Energy bounds for the spin-½ Heisenberg chain with period-doubling bonds

An infinite chain has spins Sₙ of length ½ (ħ = 1). A bond of type A adds Sₙ·Sₙ₊₁ to H, and one of type B adds 0.75 Sₙ·Sₙ₊₁. The letters are those of the infinite word that A → AB, B → AA generates. Bound the ground-state energy per site, e.

Bounds are rounded outwards (lower ones down, upper ones up). Gaps come from the printed bounds.

The word begins ABAAABABABAAABAAABAAABAB. The letter counts transform by [[1, 2], [1, 0]], with leading eigenvalue 2, so A and B have frequencies 2/3 and 1/3. Counting longer words in the substituted ones gives theirs likewise. Share each term equally among the windows of three spins that hold it. H is the sum of the windows' operators, so e is at least the mean of their lowest levels.

bonds | frequency | operator | lowest level
AA | 1/3 | 0.5 S₁·S₂ + 0.5 S₂·S₃ | −0.5
AB | 1/3 | 0.5 S₁·S₂ + 0.375 S₂·S₃ | −(7 + 2√13)/32 ≈ −0.4441
BA | 1/3 | 0.375 S₁·S₂ + 0.5 S₂·S₃ | −(7 + 2√13)/32 ≈ −0.4441

So e ≥ −0.4628.

On five spins equal shares give −0.4467. Shares may depend on the word, if they still add up along the chain. These optimized and rounded ones do better:

bonds | frequency | operator | lowest level
AAAB | 1/6 | 0.2 S₁·S₂ + 0.4 S₂·S₃ + 0.45 S₃·S₄ + 0.2 S₄·S₅ | −0.5852
AABA | 1/6 | 0.1 S₁·S₂ + 0.25 S₂·S₃ + 0.2 S₃·S₄ + 0.1 S₄·S₅ | −0.3061
ABAA | 1/6 | 0.1 S₁·S₂ + 0.15 S₂·S₃ + 0.25 S₃·S₄ + 0.1 S₄·S₅ | −0.2897
ABAB | 1/6 | 0.1 S₁·S₂ + 0.2 S₂·S₃ + 0.4 S₃·S₄ + 0.15 S₄·S₅ | −0.4120
BAAA | 1/6 | 0.2 S₁·S₂ + 0.45 S₂·S₃ + 0.4 S₃·S₄ + 0.2 S₄·S₅ | −0.5852
BABA | 1/6 | 0.15 S₁·S₂ + 0.4 S₂·S₃ + 0.25 S₃·S₄ + 0.1 S₄·S₅ | −0.4278

So e ≥ −0.4344.

From above, cut the chain into blocks in symmetrized ground states, so that cut bonds average to zero. For example, open blocks have ground energies −0.750 for A, −0.563 for B, −1.616 for AAA, −1.448 for AAB, −1.563 for ABA and −1.286 for BAB. Optimized cuts give e ≤ −0.37499 for blocks of up to 2 spins, −0.399 for 4, −0.404 for 6, −0.408 for 8, −0.409 for 10, −0.411 for 12 and −0.412 for 14. With up to six, the main blocks are AAABA (38% of the spins), ABAAA (38%) and AAA (16%). After 10 substitutions A and B become blocks of 1024 and 1024 spins that tile the chain with the frequencies of A and B. On them, matrix-product states of bond dimension 16 have energies of at most −428.41 and −428.41, so the mean energy over the mean length gives e ≤ −0.4183.

In the optimized lower bounds below, each window may pass to the next any operator on their common spins, which can beat the shares printed above. A gap is the distance to −0.4183, as a fraction of |e| ≈ 0.4183.

spins | words | equal shares | gap | optimized | gap | time
3 | 3 | −0.4628 | 11% | −0.4628 | 11% | 0.05 s
4 | 5 | −0.496 | 19% | −0.462 | 10% | 0.1 s
5 | 6 | −0.4467 | 6.8% | −0.434 | 3.8% | 0.2 s
6 | 8 | −0.461 | 10% | −0.434 | 3.8% | 0.6 s
7 | 10 | −0.439 | 4.9% | −0.4249 | 1.6% | 1 s
8 | 11 | −0.446 | 6.6% | −0.4249 | 1.6% | 3 s

Hence −0.4249 ≤ e ≤ −0.4183. The lower bound comes from the optimized windows of seven spins in this table, by a separate certificate that is not printed.